Chiral Rabi model with a Kerr term: which of two sectors lies lower

A doublet (σz = ±1, σ₊ = σ₋† = |↑⟩⟨↓|) couples to untruncated oscillators a and b. In units of a's quantum,
H = a†a + 1.25b†b + 1.5σz + 0.02a†²a² + 0.8(aσ₊ + a†σ₋) + 0.8(b†σ₊ + bσ₋).
E₁ is the lowest energy among the states that H connects to |0,0,↑⟩ (no quanta in a, none in b), and E₂ the same for |0,1,↓⟩. Enclose E₂ − E₁.

Bounds are rounded outwards (lower ones down, upper ones up), and pivots are rounded down. Gaps come from the printed numbers.

First sector. bσ₋ annihilates |0,0,↑⟩, and a†σ₋ and b†σ₊ alternately generate |0,0,↑⟩, |1,0,↓⟩, |1,1,↑⟩, |2,1,↓⟩, |2,2,↑⟩, …. In this chain d(n) = ⟨n|H|n⟩ and β(n) = ⟨n−1|H|n⟩², counting sites from 0.
|j,j,↑⟩: d(2j) = j + 1.25j + 1.5 + 0.02j(j−1) = 0.02j² + 2.23j + 1.5, β(2j) = 0.64j.
|j+1,j,↓⟩: d(2j+1) = (j+1) + 1.25j − 1.5 + 0.02j(j+1) = 0.02j² + 2.27j − 0.5, β(2j+1) = 0.64(j+1).
Thus d = 1.5, −0.5, 3.75, 1.79, 6.04, 4.12, 8.37, 6.49, … and β = 0, 0.64, 0.64, 1.28, 1.28, 1.92, 1.92, 2.56, ….

Second sector. aσ₊ annihilates |0,1,↓⟩, and b†σ₊ and a†σ₋ alternately generate |0,1,↓⟩, |0,2,↑⟩, |1,2,↓⟩, |1,3,↑⟩, |2,3,↓⟩, ….
|j,j+1,↓⟩: d(2j) = j + 1.25(j+1) − 1.5 + 0.02j(j−1) = 0.02j² + 2.23j − 0.25, β(2j) = 0.64j.
|j,j+2,↑⟩: d(2j+1) = j + 1.25(j+2) + 1.5 + 0.02j(j−1) = 0.02j² + 2.23j + 4, β(2j+1) = 0.64(j+2).
Thus d = −0.25, 4, 2, 6.25, 4.29, 8.54, 6.62, 10.87, … and β = 0, 1.28, 0.64, 1.92, 1.28, 2.56, 1.92, 3.2, ….

In the first sector, ψ = (17, −50, 10, −4) has Σψ² = 2905 and Σdψ² = 433.5 − 1250 + 375 + 28.64 = −412.86, and the links subtract 2(850√0.64 + 500√0.64 + 40√1.28) ≥ 2250.5, so ⟨H⟩ ≤ (−412.86 − 2250.5)/2905 ≤ −0.916. For any weight q > 0, a link can lower the energy by at most qψ(n)² + (β/q)ψ(n−1)², by a completed square. So H ≥ diag R, with R(n) = d(n) − q(n) − β(n+1)/q(n+1) and q(0) = 0. In the second sector, q(2j) = 2j and q(2j+1) = 2(j+2) give
R(2j) = 0.02j² + 2.23j − 0.25 − 2j − 0.32 = 0.02j² + 0.23j − 0.57,
R(2j+1) = 0.02j² + 2.23j + 4 − 2(j+2) − 0.32 = 0.02j² + 0.23j − 0.32.
Beyond site 3, R(n) ≥ R(4) = −0.03 ≥ x = −0.551, so there the pivots of H − x, eliminated inwards by p(n) = d(n) − x − β(n+1)/p(n+1), are at least q(n). From q(4) = 4, rounding down:
p(3): 6.801 − 1.28/4 → 6.481
p(2): 2.551 − 1.92/6.481 → 2.254
p(1): 4.551 − 0.64/2.254 → 4.267
p(0): 0.301 − 1.28/4.267 → 0.001
All are positive, so E₂ ≥ −0.551 > −0.916 ≥ E₁.

Conversely, for E₂, ψ = (50, −13, 5, −1) has Σψ² = 2695 and Σdψ² = −625 + 676 + 50 + 6.25 = 107.25, and the links subtract 2(650√1.28 + 65√0.64 + 5√1.92) ≥ 1588.6, so ⟨H⟩ ≤ (107.25 − 1588.6)/2695 ≤ −0.549. For E₁, q(2j) = 2.5j and q(2j+1) = j+1 give
R(2j) = 0.02j² + 2.23j + 1.5 − 2.5j − 0.64 = 0.02j² − 0.27j + 0.86,
R(2j+1) = 0.02j² + 2.27j − 0.5 − (j+1) − 0.256 = 0.02j² + 1.27j − 1.756.
Beyond site 3, R(n) ≥ R(14) = −0.05 ≥ x = −0.92, and from q(4) = 5:
p(3): 2.71 − 1.28/5 → 2.454
p(2): 4.67 − 1.28/2.454 → 4.148
p(1): 0.42 − 0.64/4.148 → 0.265
p(0): 2.42 − 0.64/0.265 → 0.004
Hence 0.365 ≤ E₂ − E₁ ≤ −0.549 + 0.92 = 0.371.

With more digits, and the two gaps' sum relative to the splitting of about 0.368:
last site kept | E₁ | E₂ | both gaps/splitting | decided | time
1 | [−1.02, −0.78] | [−0.553, −0.532] | 0.71 | yes | 6 ms
2 | [−0.923, −0.903] | [−0.5503, −0.5479] | 0.061 | yes | 6 ms
3 | [−0.9190, −0.9173] | [−0.55005, −0.54992] | 0.0050 | yes | 8 ms
4 | [−0.91856, −0.91842] | [−0.5500282, −0.5500212] | 4.0e-4 | yes | 6 ms
5 | [−0.9185020, −0.9184980] | [−0.55002755, −0.55002731] | 1.2e-5 | yes | 7 ms
So 0.3684704 ≤ E₂ − E₁ ≤ 0.3684747 from the last row, against 0.25 without the coupling. The last row's upper states have ⟨a†a⟩ ≈ 0.912, ⟨b†b⟩ ≈ 0.0390 and ⟨σz⟩ ≈ −0.746, against ⟨a†a⟩ ≈ 0.00861, ⟨b†b⟩ ≈ 1.07 and ⟨σz⟩ ≈ −0.869 (uncertified).

With the couplings scaled by λ:
λ | E₂ − E₁
0.25 | [0.260, 0.261]
0.5 | [0.288, 0.289]
0.75 | [0.326, 0.327]
1 | [0.368, 0.369]
1.25 | [0.406, 0.407]
1.5 | [0.437, 0.438]
2 | [0.470, 0.471]